Relaxation rate of a kinetically constrained spin chain

In equilibrium the sites of an infinite chain independently hold 0 or 1, with probabilities 2/3 and 1/3. Site i is redrawn at rate 1 in the surroundings ·11, at rate 2 in the surroundings ·10 and at rate 3 in the surroundings ·00 (the dot is site i), and is frozen otherwise. Bound the generator's gap Δ.

All bounds are rounded outwards (lower ones down, upper ones up). The percentage width comes from the printed bounds, as does the percentage after “at least”, which is rounded down.

Minus the generator is H = Σhᵢ, where hᵢ = g(1 − average over site i), and the rate g depends on the context, which is written with a dot for that site. A site with 11 on its right is always mobile, so that string can spread to free any site, and only constants are invariant.

On 2 free sites (in parentheses) between fixed ones, the nonzero blocks of H are
(00,01,10,11)00: [[6,−3,−3,0], [−6,8,0,−2], [−6,0,9,−3], [0,−4,−6,10]]/3, characteristic polynomial x(x − 3)(x² − 8x + 14), eigenvalues 0, 4 − √2, 3, 4 + √2
(00,10)01: [[1,−1], [−2,2]], eigenvalues 0, 3
(00,01,10,11)10: [[2,−2,0,0], [−4,5,0,−1], [0,0,2,−2], [0,−2,−4,6]]/3, characteristic polynomial x(x − 2)(3x² − 9x + 2), eigenvalues 0, (9 − √57)/6, 2, (9 + √57)/6
(00,01,10,11)11: [[1,−1,0,0], [−2,3,0,−1], [0,0,1,−1], [0,−2,−2,4]]/3, characteristic polynomial x(x − 1)(3x² − 6x + 1), eigenvalues 0, (3 − √6)/3, 1, (3 + √6)/3
(01,11)01: [[2,−2], [−4,4]]/3, eigenvalues 0, 2

On 3 free sites, the slowest blocks of H are
(000,001,010,011,100,101,110,111)10: [[5,−2,0,0,−3,0,0,0], [−4,5,0,−1,0,0,0,0], [0,0,4,−2,0,0,−2,0], [0,−2,−4,7,0,0,0,−1], [−6,0,0,0,8,−2,0,0], [0,0,0,0,−4,5,0,−1], [0,0,−4,0,0,0,6,−2], [0,0,0,−2,0,−2,−4,8]]/3, characteristic polynomial x(x − 2)(3x² − 9x + 2)(27x⁴ − 297x³ + 1143x² − 1785x + 944), eigenvalues 0, (9 − √57)/6, 1.14, 1.98, 2, …
(000,001,010,011,100,101,110,111)11: [[4,−1,0,0,−3,0,0,0], [−2,3,0,−1,0,0,0,0], [0,0,3,−1,0,0,−2,0], [0,−2,−2,5,0,0,0,−1], [−6,0,0,0,7,−1,0,0], [0,0,0,0,−2,3,0,−1], [0,0,−4,0,0,0,5,−1], [0,0,0,−2,0,−2,−2,6]]/3, characteristic polynomial x(x − 1)(3x² − 6x + 1)(27x⁴ − 243x³ + 765x² − 969x + 392), eigenvalues 0, (3 − √6)/3, 0.759, 1, (3 + √6)/3, …
(001,011,101,111)01: [[2,−2,0,0], [−4,5,0,−1], [0,0,2,−2], [0,−2,−4,6]]/3, characteristic polynomial x(x − 2)(3x² − 9x + 2), eigenvalues 0, (9 − √57)/6, 2, (9 + √57)/6

A short certificate, checked exactly, is M = 0.26{h₁,h₂} + 0.35{h₂,h₃} + 0.31{h₃,h₄} + 0.08{h₄,h₅} + 0.5{h₁,h₃} + 0.33{h₂,h₄} + 0.17{h₃,h₅} + 0.6{h₁,h₄} + 0.4{h₂,h₅} + {h₁,h₅} + ΣᵢΣ_P aᵢ(P) g(P) Pᵢ ≥ 0, where h = Σg(P) P, with one projector P for each context:
context | g | a₁, a₂, a₃, a₄, a₅ | g − Σa
·00 | 3 | 1.05, 0.65, 0.6, 0.3, 0.06 | 0.34
·10 | 2 | −0.15, 0.5, 0.7, 0.5, 0.11 | 0.34
·11 | 1 | 0.08, 0.15, 0.27, 0.1, 0.06 | 0.34
The anticommutators have total weight 1 at each distance up to 4, as in H², and farther terms commute and have products ≥ 0. So the translates of M add up to at most H² − 0.34H, and Δ ≥ 0.34.

Upper bounds. A test function Σₓe^(ikx)uₓ gives Δ ≤ f/S, its Dirichlet form over its variance, per site. Below, [w] is 1 where the string w occurs and 0 elsewhere. For u = [101] at k = π, f sums probability × rate × |change|² over one direction of each move that contributes: 10(1→0)00 8/243 × 2 × 1; 10(1→0)10 4/243 × 4/3 × 1; 10(1→0)11 2/243 × 2/3 × 1; 1(1→0)10 2/81 × 4/3 × 1; 1(1→0)11 1/81 × 2/3 × 1. S is the Fourier sum of the covariances at all distances, and both come from unrounded values. The best few distinct bounds from each length of string, with k the best multiple of π/2 or π/3 for each u:
u | mean | covariance at distance 0, 1, … | k | S | f | Δ ≤
[0] | 2/3 | 2/9 | 0 | 2/9 | 34/81 | 17/9
[00] | 4/9 | 20/81, 8/81 | 0 | 4/9 | 236/243 | 59/27
[01] | 2/9 | 14/81, −4/81 | π | 22/81 | 46/81 | 23/11
[001] | 4/27 | 92/729, −16/729, −16/729 | π/2 | 124/729 | 196/729 | 49/31
[101] | 2/27 | 50/729, −4/729, 8/729 | π | 74/729 | 98/729 | 49/37
[1010] | 4/81 | 308/6561, −16/6561, 56/6561, −16/6561 | π | 484/6561 | 316/2187 | 237/121
[10101] | 4/243 | 956/59049, −16/59049, 200/59049, −16/59049, … | π | 1484/59049 | 100/2187 | 675/371
[010101] | 8/729 | 0.0109, −64/531441, 0.00232, −64/531441, … | π | 0.0171 | 0.0423 | 2.48
Optimizing u on 2, 3, 7, 9 sites (2, 4, 64, 256 parameters, 0.4 s) gives Δ ≤ 1.88, 1.14, 0.903, 0.889.

Lower bounds. Let εₘ be the least nonzero level of m consecutive terms with the worst fixed boundary. Terms more than 2 apart commute, so their products are ≥ 0, and ‖h‖ ≤ 3. Squaring the block and adding its translates, as Knabe did, then gives Δ ≥ (mεₘ − 2² × 3)/(m − 2), which no length below makes positive. More flexibly, a semidefinite program makes Σᵢⱼhᵢhⱼ/(m − |i − j|) − γΣhᵢ/m + Y⊗1 − 1⊗Y ≥ 0 on the block, where Y acts on the excited states of m − 1 terms, within each class of strings that they connect. Over all translates Y cancels and only distant products are missing, so H² ≥ γH and Δ ≥ γ.
m | largest matrix | εₘ ≥ | that boundary | unknowns in Y | γ | seconds
3 | 8 | 0.1835 | …11 | 20 | 0.185 | 0.03
4 | 16 | 0.1835 | …11 | 96 | 0.343 | 0.04
5 | 32 | 0.1835 | …11 | 416 | 0.598 | 0.1
6 | 64 | 0.1835 | …11 | 1728 | 0.733 | 2
7 | 128 | 0.1835 | …11 | 7040 | 0.818 | 57
8 | 256 | 0.1835 | …11 | – | not run | 0.09

What mattered at m = 6. Each version of that inequality is limited by a worst block state (uncertified), whose products at distance 0, 1, … add up to about the best γ, in units of its energy. With Y = 0 it has ≈0, ≈0, ≈0, ≈0, 50, 50% of its energy on successive terms, whereas Y forces equal shares.
version | % of its energy in the leading contexts | products by distance | γ
Y = 0 | ·11: 100 | 1.0000, −0.9798, ≈0, ≈0, ≈0, ≈0 | 0.0202
no products beyond distance 2 | ·11: 65, ·10: 23, ·00: 12 | 1.467, −0.744, −0.456 | 0.266
full | ·11: 61, ·10: 22, ·00: 17 | 1.560, −0.607, −0.538, 0.144, 0.137, 0.037 | 0.733

So 0.818 ≤ Δ ≤ 0.889, a width of 8.0% of the upper bound. The level ε₈ ≤ 0.1836, with ≈0, ≈0, ≈0, ≈0, ≈0, ≈0, 50, 50% of its energy on successive terms, lies at least 77% below Δ: the ends put it inside the bulk gap.